Raising a lower bound one Pauli string at a time: 8 electrons in 6 orbitals of oxaziridine with its C–O bond stretched to 2.00 Å

Oxaziridine (CH₃NO, SMILES C1NO1), with its C–O bond stretched from 1.38 to 2.00 Å. Bond lengths in Å: C–N 1.24; N–O 1.21; C–H4 1.09. We keep 8 electrons in 6 atom-centred combinations of RHF/def2-SVP orbitals, and freeze the other 16. They are 1 = sp(C→H4), 2 = s(H4), 3 = p(C), 4 = p(N), 5 = p(O), 6 = p′(O).

We keep only the states in which each of the orbital pairs (1, 2) and (3, 4) holds one up and one down electron. Orbitals 5 and 6 stay full. Each electron is then a qubit, which is 0 in the first orbital of its pair and 1 in the second. Qubits 1 and 2 are the pairs' up electrons, and 3 and 4 their down electrons. Leaving out states can only raise the energy, so a lower bound for these qubits is not one for the whole active space. In Pauli strings, with rounded coefficients in millihartree and without its constant or any very small terms, H is defined as the average of this sum and its image under the exchange of qubits 1 ↔ 3 and 2 ↔ 4:
−873 X1 − 105 Z1 − 343 X2 + 142 Z2 − 7 X1Z2 + 36 Z1Z2 + 16 X1X3 − 22 X1Z3 + 152 Z1Z3 − 4 X1Z4 − 7 Z1X4 + 65 Z1Z4 + 6 X2X4 + 9 X2Z4 + 160 Z2Z4

E₀ is the lowest eigenvalue of this H. Its energy is linear in the moments, the expectation values of Pauli strings. As H is real, we can take the state to be real, so that strings with an odd number of Y's have moment zero. We also average the state over the exchange, so that a string and its image have the same moment. Minimizing ⟨H⟩ over all values of the moments that meet a chosen set of necessary conditions is a semidefinite program, and gives a lower bound (the moment or sum-of-squares hierarchy, or bootstrap).

The conditions that we impose are:
- Box bounds: every moment is within ±1.
- The square O†O has ⟨O†O⟩ ≥ 0 for every real combination O of the operators in a chosen basis, so that their moment matrix ⟨A†B⟩ is positive semidefinite. The basis can hold 1 and any string on one or two qubits, times i if it has an odd number of Y's. Products follow from X² = Y² = Z² = 1, XY = iZ, YZ = iX and ZX = iY. A moment enters the program when it first appears in H or in a condition, so a larger basis can bring new unknowns. So we test a candidate on the known part of its matrix, leaving out the operators whose products with it are new moments.

This H is small enough to diagonalize, so we do that first. To make a trial state, we take the main kets of the exact lowest state, and optimize and round their amplitudes. This trial state, which we don't normalize, gives an upper bound. Its kets give the qubits in order, with Z = 1 on 0 and Z = −1 on 1.
ψ = 50|1100⟩ + 50|0011⟩ + 47|0100⟩ + 47|0110⟩ + 47|0001⟩ + 47|1001⟩ + 43|0101⟩ + 42|1101⟩ + 42|0111⟩ + 35|1110⟩ + 35|1011⟩ + 28|1111⟩ + 23|1000⟩ + 23|0010⟩ + 21|0000⟩ + 18|1010⟩
Its energy is U ≈ −1265.136. By the gap we mean U minus the lower bound, and by a gain or loss a rise or fall of the lower bound. We also use E₀ to judge our progress and decide when to stop.

We start with these operators in the basis:
Basis: 1, X1, Z1, X2, Z2, X3, Z3, X4, Z4
The bound is then −1554.8.

At each step we look for single operators or small groups that would rule out the current minimizer, and shortlist them, mainly by cheap estimates that use ψ. We try each candidate by solving again, and keep the one that raises the bound most per operator. Those that we show or work through are picked afterwards: the winner, and a sample that favours large gains and violations. Choices are made before rounding, and ties or very near ties are broken arbitrarily. Gains, losses and computed bounds follow from the rounded gaps, so a very small gain or loss shows as zero. Moments, matrix entries, weights and other diagnostics are each rounded from unrounded values, so they can disagree in the last digits, or show as zero when small. Numbers are computed in floating point unless they are called proved. Proved bounds are rounded outwards, and the windows between them come from the printed numbers. By the minimizer we mean the optimal moments, taken near their analytic centre if they aren't unique.

The dual solution is a certificate: it writes ⟨H⟩ as the bound plus nonnegative terms, such as weighted squares. A term's slack is its value in ψ, so the slacks add up to the gap and show where the bound, or ψ, falls short. In a tight certificate, an operator's square can therefore have a large weight only if the operator nearly annihilates ψ. A certificate's split into squares isn't unique, so squares that we quote in different places can come from different splits. If a square averages to −v at the minimizer, forcing it up to zero should raise the bound by about kv²/2, where k is its stiffness. A new operator often gains more than that, since it allows other squares too. One extra solve gives the stiffness of every square: 1/k = gᵀ(∇²Φ)⁻¹g, where g is the gradient of that average with respect to the independent moments, and Φ = −μ Σ log det is the interior-point solver's barrier, summed over the blocks and scalar inequalities, at the central path's point with μ = gap/200. These estimates can be a poor guide, so we leave them out of a step's table, or its set of worked examples, if that has an estimate far above the gap.

Step 1. The gap is 289.7. We try 50 candidates, and show 13.
(a) The minimizer has ⟨Z1Z4⟩ = −1.00 (−0.06 in ψ) and ⟨X1⟩ = 0.99. For O = Z1 − 0.7 iY1 + 0.7 Z4,
⟨O†O⟩ = 1.98 − 1.4⟨X1⟩ + 1.4⟨Z1Z4⟩ = 1.98 − 1.39 − 1.40 = −0.81, against 0.53 in ψ.
Adding iY1 would give the enlarged matrix the lowest eigenvalue −0.51, whose eigenvector's square has stiffness 710, which suggests a gain of 92. It gains 164.2.
(b) For O = Z3 + 0.7 Z2 − 0.7 iY3,
⟨O†O⟩ = 1.98 + 1.4⟨Z1Z4⟩ − 1.4⟨X1⟩ = 1.98 − 1.40 − 1.39 = −0.81, against 0.53 in ψ.
Adding iY3 would give eigenvalue −0.51 and stiffness 710, so we expect 92. It gains 164.2.
Gains from other candidates: iY4 → 141.9; X1Z2 → 23.2; iZ1Y2 → 26.3; X1Z3 → 125.4; iY1Z3 → 142.1; iZ1Y3 → 142.1; Z1Z3 → 141.3; iX1Y4 → 114.0; iY1X4 → 117.2; iY1Z4 → 28.5; Z2X4 → 90.9.
We keep iY1. To see why iY1 and Z1 go together, note that iY1|0100⟩ = Z1|1100⟩. These kets have amplitudes 47 and 50 in ψ, so they cancel in iY1 − 0.94 Z1. Its square averages to 0.050 in ψ, against 1.0 for iY1 alone. The new certificate has iY1 in the square of Z1 − 0.97 iY1 + 0.18 Z3 − 0.14 + …, with weight 414, and its cross terms with iY1 supply −801 of the coefficient −873 of ⟨X1⟩ in ⟨H⟩.

Step 2. The gap is 125.5. We try 50 candidates, and show 10.
Terms with most slack, taking at most one from each block: the square of Z4 + Z2 + 0.1 Z1 + 0.36 + … with weight 81 has 95.
(a) The minimizer has ⟨Z2Z4⟩ = −0.94 (−0.34 in ψ) and ⟨X2⟩ = 0.99. For O = Z2 − 0.7 iY2 + 0.7 Z4,
⟨O†O⟩ = 1.98 − 1.4⟨X2⟩ + 1.4⟨Z2Z4⟩ = 1.98 − 1.39 − 1.32 = −0.73, against 0.24 in ψ.
Adding iY2 would bring in the new moment ⟨Y1Y2⟩. It gains 120.7.
(b) The minimizer has ⟨X1X2⟩ = 0.99. For O = X4 − 0.7 X3 − 0.7 iZ2Y4,
⟨O†O⟩ = 1.98 − 1.4⟨X1X2⟩ + 1.4⟨Z2Z4⟩ = 1.98 − 1.39 − 1.32 = −0.73, against 0.27 in ψ.
Adding iZ2Y4 would bring in the new moments ⟨Y2Y4⟩ and ⟨Y1Z2Y4⟩. It gains 119.7.
Gains from other candidates: iY4 → 120.7; X1X2 → 0.4; iY1X2 → 0.5; iZ1Y3 → 1.0; Z2X3 → 0.5; iY2Z4 → 119.7; Z2X4 → 86.2; Z2Z4 → 118.5.
We keep iY2. Note that iY2|0111⟩ = Z2|0011⟩. These kets have amplitudes 42 and 50 in ψ, so they cancel in iY2 − 0.84 Z2. Its square averages to 0.19 in ψ, against 1.0 for iY2 alone. The new certificate has iY2 in the square of Z2 − 0.9 iY2 + 0.44 Z4 + 0.2 + …, with weight 181, and its cross terms with iY2 supply −326 of the coefficient −343 of ⟨X2⟩ in ⟨H⟩.

Step 3. The gap is 4.78. We try 50 candidates, and show 10.
Terms with most slack: the square of Z2 − 0.87 iY2 + 0.47 Z4 + 0.48 + … with weight 75 has 3.4.
The off-diagonal moments that lower the minimizer's energy most, relative to ψ, are ⟨X2X4⟩ = 0.58 (0.95 in ψ; coefficient 6 in ⟨H⟩, counting every term with this moment) and ⟨X1X3⟩ = 0.91 (0.98 in ψ; coefficient 16 in ⟨H⟩).
The minimizer has ⟨X1X2⟩ = 0.78 (0.88 in ψ; coefficient 0 in ⟨H⟩), ⟨X1⟩ = 0.97 and ⟨X2⟩ = 0.88. For O = X3 + X4 − X3X4 − 1,
⟨O†O⟩ = 4 + 4⟨X1X2⟩ − 4⟨X2⟩ − 4⟨X1⟩ = 4.00 + 3.12 − 3.52 − 3.88 = −0.28, against 0.009 in ψ.
Adding X3X4 would bring in 4 new moments, and give eigenvalue −0.076 and stiffness 130, so we expect 0.38. It gains 0.15. The new minimizer satisfies this square mainly by moving ⟨X1X2⟩ from 0.780 to 0.856.
Other candidates:
add | lowest eigenvector of the enlarged matrix | eigenvalue −v | eigenvector's square in ψ | k | kv²/2 | gain
iY1X2 | 0.8 iY1 − 0.6 Z1 − 0.2 iY1X2 − 0.1 Z3 + … | −0.010 | 0.0068 | 2700 | 0.14 | 0.17
iZ1Y3 | 0.8 X3 − 0.4 X2 − 0.1 iZ1Y3 − 0.3 + … | −0.023 | 0.048 | 430 | 0.11 | 0.79
X2X3 | 0.5 X3 − 0.5 X2 + 0.5 X2X3 − 0.5 + … | −0.045 | 0.030 | 130 | 0.13 | 0.08
Z2X3 | 0.6 X3 − 0.4 Z2X3 + 0.3 Z2 − 0.4 + … | −0.0069 | 0.043 | 290 | 0.01 | 0.02
X2X4 | 0.5 X2X4 − 0.5 X2 − 0.5 X4 + 0.5 + … | −0.18 | 0.14 | 570 | 9.2 | 2.81
iY2Z4 | 0.7 X2 − 0.6 X3 − 0.3 iY2Z4 − 0.2 + … | −0.064 | 0.0065 | 110 | 0.23 | 0.14
Z2X4 | 0.7 Z2 − 0.4 iY2 − 0.4 Z2X4 + 0.3 Z4 + … | −0.093 | 0.014 | 2300 | 10 | 3.10
iZ2Y4 | 0.6 X4 − 0.6 X1 − 0.3 iZ2Y4 − 0.3 Z4 + … | −0.068 | 0.0063 | 150 | 0.35 | 3.53
Z2Z4 | 0.4 X4 + 0.4 X2 − 0.3 Z2Z4 − 0.7 + … | −0.11 | 0.008 | 1900 | 11 | 3.62
We keep Z2Z4.

Step 4. The gap is 1.160. We try 50 candidates, and show 8.
The minimizer has ⟨X1X3⟩ = 0.911 (0.98 in ψ; coefficient 16 in ⟨H⟩), ⟨X1⟩ = 0.974 and ⟨Z1Z3⟩ = −0.163. For O = X1 + X3 − 0.3 Z1Z3 − 2,
⟨O†O⟩ = 6.09 + 2⟨X1X3⟩ − 8⟨X1⟩ + 1.2⟨Z1Z3⟩ = 6.090 + 1.822 − 7.792 − 0.196 = −0.076, against 0.060 in ψ.
Adding Z1Z3 would bring in the new moments ⟨Z1X2Z3⟩, ⟨Z1Z2Z3⟩ and ⟨Z1Z2Z3Z4⟩. It gains 0.926.
Gains from other candidates: iY3, X1Z3 and iY1Z3 → 0.993; X1X3 → 0.716; iX1Y3, X1Z3 and iY1Z3 → 0.998; X1Z3 → 0.367; Z1X3 → 0.920; iY2Z3 → 0.002; iZ2Y4 → 0.008.
We keep Z1Z3. The new certificate has Z1Z3 in the square of X1 + 0.97 X3 − 0.34 Z1Z3 − 1.96 + …, with weight 8.2.

Step 5. The gap is 0.234. We try 50 candidates, and show 11.
Terms with most slack: the square of Z1 − 0.98 iY1 + 0.18 Z3 − 0.12 + … with weight 366 has 0.13.
(a) The minimizer has ⟨Z1Z2Z3Z4⟩ = 0.87 (0.06 in ψ) and ⟨X2⟩ = 0.90. For O = Z2Z4 − 0.7 Z1Z3 − 0.7 iZ2Y4,
⟨O†O⟩ = 1.98 − 1.4⟨Z1Z2Z3Z4⟩ − 1.4⟨X2⟩ = 1.98 − 1.22 − 1.26 = −0.50, against 0.64 in ψ.
Adding iZ2Y4 would bring in the new moments ⟨Y2Y4⟩ and ⟨Y1Z2Y4⟩, and give eigenvalue −0.36 and stiffness 0.35, so we expect 0.023. It gains 0.051.
(b) The minimizer has ⟨X1⟩ = 0.98. For O = Z1Z3 − 0.7 iY1Z3 − 0.7 Z2Z4,
⟨O†O⟩ = 1.98 − 1.4⟨X1⟩ − 1.4⟨Z1Z2Z3Z4⟩ = 1.98 − 1.37 − 1.22 = −0.61, against 0.54 in ψ.
Adding iY1Z3 would bring in the new moments ⟨Y1Y3⟩ and ⟨Y1Y2Z3⟩, and give eigenvalue −0.37 and stiffness 0.32, so we expect 0.022. It gains 0.038.
Gains from other candidates: X1X2 → 0.034; iY1X3 → 0.017; iZ1Y3 → 0.041; X1X4 → 0.037; X2X3 → 0.037; X2Z3 → 0.042; iY2Z4 → 0.040; Z2X4 and iX3Y4 → 0.040; Z3X4 → 0.041.
We keep iZ2Y4. The new certificate has iZ2Y4 in the square of Z2 − 0.91 iY2 + 0.46 Z4 + 0.18 iZ2Y4 + …, with weight 136.

Step 6. The gap is 0.183. We try 51 candidates, and show 6.
add | eigenvector | −v | in ψ | k | kv²/2 | gain
iX1Y3, X1Z3 | 0.6 X1Z3 − 0.3 X1 − 0.3 Z3 + 0.6 + … | −0.00030 | 0.00070 | 1300000 | 0.059 | 0.044
iY1Z3 | 0.5 Z1Z3 − 0.5 iY1Z3 + 0.3 X4 − 0.4 + … | −0.0015 | 0.00057 | 63 | <0.001 | 0.008
Z1X3 | 0.7 Z1 − 0.3 Z1X3 − 0.3 iY1 − 0.5 + … | −0.00018 | 0.00074 | 1900000 | 0.031 | 0.008
iZ1Y4 | 0.5 X4 − 0.3 iZ2Y4 − 0.021 iZ1Y4 − 0.8 + … | −0.00038 | 0.00041 | 180000 | 0.013 | 0.017
X2X4 | 0.5 X4 − 0.5 X2X4 + 0.5 X2 − 0.5 + … | −0.0018 | 0.00017 | 34000 | 0.055 | 0.026
iZ3Y4 | 0.5 X4 − 0.3 iZ2Y4 − 0.012 iZ3Y4 − 0.7 + … | −0.00014 | 0.00060 | 98000 | 0.001 | 0.004
We keep X2X4. The new certificate has X2X4 in the square of Z2 − 0.95 iY2 + 0.43 Z4 + 0.16 X2X4 + …, with weight 166.

With 6 operators added, the bound is −1265.293 and the gap is 0.157. We stop here, because little is left to gain in this way.

Putting every allowed operator into the basis would leave a gap of 0.052.

For a proof in whole numbers, we take the conditions that we chose, and leave out operators or split blocks wherever that loses little. We then search for whole numbers near their sum-of-squares certificate for 20⟨H⟩, by lattice reduction and simulated annealing, having found nothing good enough for 10⟨H⟩. Each Gram matrix W below is given by its lower triangle. It is positive semidefinite, since in Gaussian elimination every pivot is positive, and so Σ W_AB ⟨A†B⟩ ≥ 0.

Z1: 8087
iY1: −7996 7914
Z2: 222 −157 3247
iY2: −57 0 −2881 2571
1: 0 −48 953 −872 1190
Z4: 467 −435 1371 −1223 467 621
X4: −70 64 0 72 −284 −120 582
X1: −965 991 −81 55 −399 −80 0 352
Z3: 1390 −1367 183 −138 −20 138 0 −145 251
X3: −88 118 40 −40 −335 11 0 160 17 190
X2X4: 9 −10 −160 100 60 −19 −265 0 −9 0 156
iZ2Y4: 9 0 342 −332 213 190 −229 −4 12 6 86 127
Z1Z3: −25 13 0 0 130 0 0 −64 −14 −60 0 0 23
Pivots: 8087, 8.0, 2751, 12, 168, 2.6, 5.6, 18, 0.32, 0.17, 0.11, 0.13, 0.23

Subtract the averages of all these from 20⟨H⟩. For example, these coefficients of 20⟨H⟩ split as follows:
⟨X1⟩: −17460 = −17460 (Gram matrices)
⟨X2⟩: −6860 = −6860 (Gram matrices)
⟨X1Z2⟩: −140 = −140 (Gram matrices)
⟨X1X3⟩: 320 = 320 (Gram matrices)
⟨X1Z3⟩: −440 = −440 (Gram matrices)
⟨X1Z4⟩: −80 = −80 (Gram matrices)
⟨Z1X4⟩: −140 = −140 (Gram matrices)
⟨X2X4⟩: 120 = 120 (Gram matrices)
⟨X2Z4⟩: 180 = 180 (Gram matrices)
⟨Z2Z4⟩: 3200 = 3200 (Gram matrices)
Every moment cancels, and the remainder is −25311.
So E₀ ≥ −25311/20. The computed bound was −1265.293, so this shorter proof gives up 0.257.

With the trial state, we have proved −1265.550 ≤ E₀ ≤ −1265.136, a window of 0.414. Our earlier diagonalization gave E₀ ≈ −1265.188, so the lower bound is off by 0.362 and the upper by 0.052.